A strict-correlation bound on the ground state of three electrons hopping on 8 sites of a face-centred cubic lattice

A finite lattice model has three spin-polarized electrons, at most one per site. With coordinates in units of 1/√2, the sites are A (0,2,0), B (0,1,1), C (2,1,1), D (2,0,2), E (1,1,2), F (3,1,2), G (0,2,2), H (2,2,2). The Coulomb pair energy 120/r is rounded to w = 120, 85, 69, 60, 54, 49, 45 at squared distances r² = 1, 2, 3, 4, 5, 6, 7. A trap 12r² around E gives the rounded site energies v = A 36, B 12, C 12, D 12, E 0, F 24, G 12, H 12. With n_i counting the particles on site i, the Hamiltonian is Ĥ = T + Σ v_i n_i + W, where W is the total repulsion and T hops with amplitude −t = −20 along the bonds AB, BE, BG, CD, CE, CF, CH, DE, DF, EG, EH, FH. E₀ is its lowest eigenvalue.

Bounds are rounded outwards (lower ones down, upper ones up). Gaps come from the printed numbers.

The pair energies are
    B  C   D   E   F   G   H
A 120 69  49  69  45  85  60
B     85  69 120  54 120  69
C        120 120 120  69 120
D            120 120  60  85
E                 85 120 120
F                     54 120
G                         85

Upper bounds. Without hopping, a best configuration (list of occupied sites) is ADG, with repulsion 49 + 85 + 60 = 194 and site energy 60, so E₀ ≤ 254. A trial vector from diagonalizing 56 states gives E₀ ≤ 175.96, with ⟨n⟩ = A 0.86, B 0.25, C 0.18, D 0.24, E 0.34, F 0.49, G 0.53, H 0.11. Gaps are relative to the 78.04 that hopping gains.

Lower bounds. For any potential u, Ĥ = (T + Σ (v_i + u_i) n_i) + (W − Σ u_i n_i). The first part describes free fermions, and is at least the sum of its lowest filled levels, which are rounded down here. The second is classical, and is at least its minimum over the 56 configurations.
1. Take u = 0. The filled levels sum to −58.62 − 21.73 + 12.00 = −68.35. The classical minimum is 184, at AFG. So E₀ ≥ 115.65 (gap 77%).
2. Take u = −v, which leaves bare hopping. The filled levels sum to −68.60 − 35.88 − 5.59 = −110.07. The classical minimum is 194 + 60 = 254, at ADG (tied with ADH). So E₀ ≥ 143.93 (gap 41%).
3. Take the mean field of the trial occupations, Σ_{j≠i} w_ij ⟨n_j⟩, rounded and shifted: u = (0, 123, 108, 71, 107, 22, 56, 105). The filled levels sum to 18.03 + 31.19 + 52.03 = 101.25. The classical minimum is 223 − 299 = −76, at BDH. So E₀ ≥ 25.25 (gap 193%).
4. Maximize over u, which is Kohn–Sham theory with the strictly correlated functional, and round: u = (0, 44, 50, 21, 56, 11, 41, 26). The filled levels sum to −22.36 + 12.93 + 35.42 = 25.99. The classical minimum is 223 − 91 = 132, at ACG (tied with ADG, AEF, AFG, BDH and BFG). So E₀ ≥ 157.99 (gap 23%).

Before u is rounded, mixtures of the free ground states and of the classical minima share one density, A 0.65, B 0.35, C 0.19, D 0.39, E 0.35, F 0.42, G 0.31, H 0.34 (uncertified). The gap of 17.97 has two sources: the trial vector lies 4.54 above step 4's sum of levels and 13.43 above its classical minimum. Eight of the vector's likeliest configurations are
configuration | repulsion W | Σu | W − Σu above its minimum | probability
AFG | 45 + 85 + 54 = 184 | 52 | 0 | 0.173
AEF | 69 + 45 + 85 = 199 | 67 | 0 | 0.161
ADG | 49 + 85 + 60 = 194 | 62 | 0 | 0.125
ACG | 69 + 85 + 69 = 223 | 91 | 0 | 0.086
ADE | 49 + 69 + 120 = 238 | 77 | 29 | 0.051
ABF | 120 + 45 + 54 = 219 | 55 | 32 | 0.045
AGH | 85 + 60 + 85 = 230 | 67 | 31 | 0.045
ACE | 69 + 69 + 120 = 258 | 106 | 20 | 0.039

Changing the hopping, with u optimized anew and each gap relative to that hopping's gain:
t | E₀ ≥, with u = 0 | E₀ ≥, best u | E₀ ≤ | gap
2 | 202.2 | 248.61 | 251.81 | 146%
8 | 176.5 | 220.15 | 232.68 | 59%
20 | 115.6 | 157.99 | 175.96 | 23%
80 | −205.1 | −164.07 | −147.28 | 4.2%
200 | −864.8 | −819.18 | −806.03 | 1.2%